A moment hierarchy for spins 1/2 on a fullerene cage of 12 pentagons and 8 hexagons

All 36 sites have spin s = 1/2. H = Σ J Sᵢ·Sⱼ over 54 bonds:
J = 1 on the path 1–2–…–36, 1–5, 1–9, 2–11, 3–14, 4–17, 6–18, 7–20, 8–22, 10–23, 12–25, 13–27, 15–28, 16–30, 19–31, 21–33, 24–34, 26–35, 29–36, 32–36
It has 6.9×10¹⁰ states and 24 site symmetries. Enclose its ground-state energy E₀.

Bounds are rounded outwards (lower ones down, upper ones up). Gaps and percentages come from the printed bounds.

Luttinger–Tisza. As a matrix, J + diag(μ) ⪰ 0 for μ = 2.42 on {1,2,4…10,13,15,18,20,22,25…30,32,34,35,36} and 2.83 on {3,11,12,14,16,17,19,21,23,24,31,33}. Then H + ½Σ μSᵢ² is a sum of squares, and E₀ ≥ −½Σ μ s(s+1) = −½(24×2.42×0.75 + 12×2.83×0.75) ≥ −34.515. With s² instead, unentangled states have ⟨H⟩ ≥ −11.505.

Or split H into solvable pieces and their symmetry images, and add up the minima. S(A) sums the spins on the sites A:
  0.5 S₁·S(2,5,9) ≥ −0.5×(1/2)×(3/2 + 1) = −0.625 [12 images]
  0.5 S₂·S(1,3,11) ≥ −0.5×(1/2)×(3/2 + 1) = −0.625 [12 images]
  0.5 S₃·S(2,4,14) ≥ −0.5×(1/2)×(3/2 + 1) = −0.625 [12 images]
Pairs in several pieces get their full J: 2×0.5 = 1 on 1–2, 1–5, 2–3, 3–14 (and pairs equivalent by symmetry). So E₀ ≥ −12×0.625 − 12×0.625 − 12×0.625 = −22.5. Luttinger–Tisza's optimum would make 0.5 S₃·S(2,4,14) ≈ −1.06, below its minimum.

Singlets on 1–9, 2–11, 3–14, 4–17, 5–6, 7–20, 8–22, 10–23, 12–25, 13–27, 15–28, 16–30, 18–19, 21–33, 24–34, 26–35, 29–36, 31–32 give E₀ ≤ −18×0.75 = −13.5.

Matrix-product states of spin 0 keeping 10, 30, 100 and 300 multiplets (56 s) certify E₀ ≤ −17.274, −17.810, −17.998 and −18.050. From below, minimize ⟨H⟩ over moments that obey ⟨O†O⟩ ≥ 0 for O in a growing span of operators, and two commutator conditions that any ground state meets. Quadratics are Sᵢ·Sⱼ, Sᵢ×Sⱼ and the symmetric traceless tensors SᵢᵃSⱼᵇ. Gaps are relative to the best trial energy, −18.050:
  the identity and the 36 spins, which is Luttinger–Tisza with the best μ (41 moments, <0.1 s): E₀ ≥ −34.456, gap 91%
  + quadratics on the 54 bonds (258 moments, 0.3 s): E₀ ≥ −20.396, gap 13%
  + quadratics on 162 pairs within distance 2 (1566 moments, 5 s): E₀ ≥ −19.790, gap 9.6%
  + ⟨[H, Sᵢ·Sⱼ×Sₖ]⟩ = 0 on connected sites (1566 moments, 6 s): E₀ ≥ −19.785, gap 9.6%
  + ⟨[O†, [H, O]]⟩ ≥ 0 on bonds (1566 moments, 6 s): E₀ ≥ −19.447, gap 7.7%
  + Sᵢ(Sⱼ·Sₖ) and Sᵢ·Sⱼ×Sₖ on connected sites (5002 moments, 53 s): E₀ ≥ −18.745, gap 3.9%
So −0.5207 ≤ E₀/36 ≤ −0.5013. Entanglement gains at least −11.505 + 18.05 = 6.545, and the enclosure's width, 0.695, is 11% of that.

The quadratics gain 14.666 in reaching −19.790. That bound falls to −19.998 (1% of the gain lost) without Sᵢ·Sⱼ, falls to −20.558 (5% of the gain lost) without Sᵢ×Sⱼ and falls to −19.795 (under 1% of the gain lost) without the tensors.

Uncertified mean ⟨Sᵢ·Sⱼ⟩ in the last relaxation (trial state in brackets), for 144 of the 630 pairs:
  distance 1: −0.212 (−0.167) on 12 pairs like 1–2, −0.410 (−0.411) on 12 pairs like 1–5, −0.383 (−0.379) on 24 pairs like 2–3, −0.348 (−0.337) on 6 pairs like 3–14
  distance 2: 0.039 (0.026) on 24 pairs like 1–3, 0.054 (0.056) on 24 pairs like 1–4, 0.188 (0.188) on 12 pairs like 1–6
  distance 3: −0.171 (−0.177) on 6 pairs like 1–7
  distance 4: 0.068 (0.058) on 12 pairs like 1–13
  distance 5: 0.074 (0.096) on 12 pairs like 1–26
The pieces' gap of 25% arises as the trial state's unrounded correlations give 0.5 S₁·S(2,5,9) ≈ −0.49 against −0.625, 0.5 S₂·S(1,3,11) ≈ −0.46 against −0.625 and 0.5 S₃·S(2,4,14) ≈ −0.55 against −0.625.

With ⟨H⟩ at most the trial energy, quadratics and commutators certify that in any ground state ⟨Sᵢ·Sⱼ⟩, averaged over the 12 pairs like 1–2, is in [−0.57, −0.023], out of [−0.75, 0.25]. Likewise S(S+1) ≤ 26.7, so the total spin is at most 4.